Stark shift of 2-propanethiol at 20 kV/cm

Treat 2-propanethiol (SMILES CC(C)S), with the dihedral H–C–S–H near 180°, as a rigid rotor with principal axes a, b and c, ignoring nuclear spin and any torsion or inversion (whose tunnelling can average away a component of a real dipole). Its calculated dipole (B3LYP/def2-SVPD) is 1.72 D along the a axis and 0.29 D along the c axis. With no angular momentum about the field, a state is a function of the field's direction n = (x, y, z) in the frame (a, b, c). In GHz, with its rounded rotational constants, a coupling of 0.5034 per D·kV/cm and L = −i n×∇ on the unit sphere,

H = 7.82 L_x² + 4.33 L_y² + 3.1 L_z² − 17.3x − 2.9z.

Bound its lowest eigenvalue E, and how well 20 kV/cm orients the dipole. All claims are about this model, not about experiment.

Bounds, including derived ones and any figure marked "at least", are rounded outwards (lower ones down, upper ones up), and the field term's minimum is rounded down. Gaps and percentages come from the printed bounds.

The field term alone gives E ≥ −17.5414. To use the kinetic energy, take Barta's bound E ≥ min Hψ/ψ with ψ = exp(k·n). The linear part of this local energy is (7.43k_x − 17.3)x + (12.15k_z − 2.9)z, when k_y = 0, and the rest is −7.82(n×k)_x² − 4.33(n×k)_y² − 3.1(n×k)_z². Cancelling the linear part, with k ≈ (2.33, 0, 0.239), proves E ≥ −23.8, worse than before. The better choice k = (1.18, 0, 0.15) has

Hψ/ψ ≈ −8.533x − 1.078z − 0.097x² + 1.533xz − 4.492y² − 6.029z².

Add 6.14(x² + y² + z² − 1), which is zero, and complete the squares:

6.043(x + 0.1268z − 0.706)² + 1.648y² + 0.0137(z + 0.1727)² − 9.153.

Done in exact fractions, this gives E ≥ −9.16.

From above, k = (1.46, 0, 0.18) has |⟨n⟩| = coth 2|k| − 1/(2|k|) = 0.665689, with |k| = 1.47105, and energy (0.665689/1.47105)(3.715·1.46² + 6.075·0.18² − 17.3·1.46 − 2.9·0.18). Hence E ≤ −7.993.

For a convergent ladder, keep the spherical harmonics up to J, and within the rest replace the field term by its minimum, about −17.5414. That lowers H and leaves only shell J + 1 coupled; higher shells lie above 3.1(J + 2)(J + 3) − 17.5414. At J = 0 the coupled levels solve E = −17.3²/[3(−10.11 − E)] − 2.9²/[3(−5.39 − E)], the rest of shell 1 lies at −6.62, and the bound is the least of all these.

J | lower | Ritz (upper) | gap/|E| | time
0 | −17 | 0 | 211% | 5 ms
1 | −9.4 | −7.0 | 30% | 5 ms
2 | −8.077 | −7.995 | 1.0% | 6 ms
3 | −8.0494 | −8.0480 | 0.017% | 6 ms
4 | −8.049079 | −8.049068 | 0.00014% | 8 ms
5 | −8.0490768 | −8.0490767 | 1.2×10⁻⁶% | 8 ms

So the exponentials miss E by 14% from below and 0.70% from above, and the ladder passes them at J = 2 and J = 2. Second-order perturbation theory, −(17.3²/7.43 + 2.9²/12.15)/3 = −13.66, is too low by at least 5.6. Harmonic libration about the field, with quanta 10.64 and 12.33, gives half their sum less 17.5414, or −6.056, too high by at least 1.9. Taken alone, the dipole along a gives [−7.9338, −7.9337] and the dipole along c gives [−0.22766, −0.22765]; their sum is too low by at least 0.11.

E is concave in the field, and its slope against the relative field is −√(17.3² + 2.9²)⟨cos⟩, for the angle between dipole and field. At 19.8 and 20.2 kV/cm it is at least −7.93211 and −8.16636, against at most −8.04907 midway. So (−7.93211 + 8.04907)/0.01 ≤ √(17.3² + 2.9²)⟨cos⟩ ≤ (−8.04907 + 8.16636)/0.01, and for 2-propanethiol ⟨cos⟩ lies in [0.6667, 0.6687]. The last Ritz state has ⟨n⟩ = (0.664, 0, 0.079), uncertified, for a dipole along (0.986, 0, 0.165). The next eigenvalue of this H, 7.43 above E without a field, lies in [7.033572, 7.033574] by the last row's matrices, which is 15.0826 to 15.0827 above it.

Gaps and ratios use the printed bounds unless stated. Intermediate decimals and uncertified values are each rounded from full precision, but the libration estimate uses the printed ones. The comparisons with E use the table's best bounds, which are tighter than the worked exponentials'.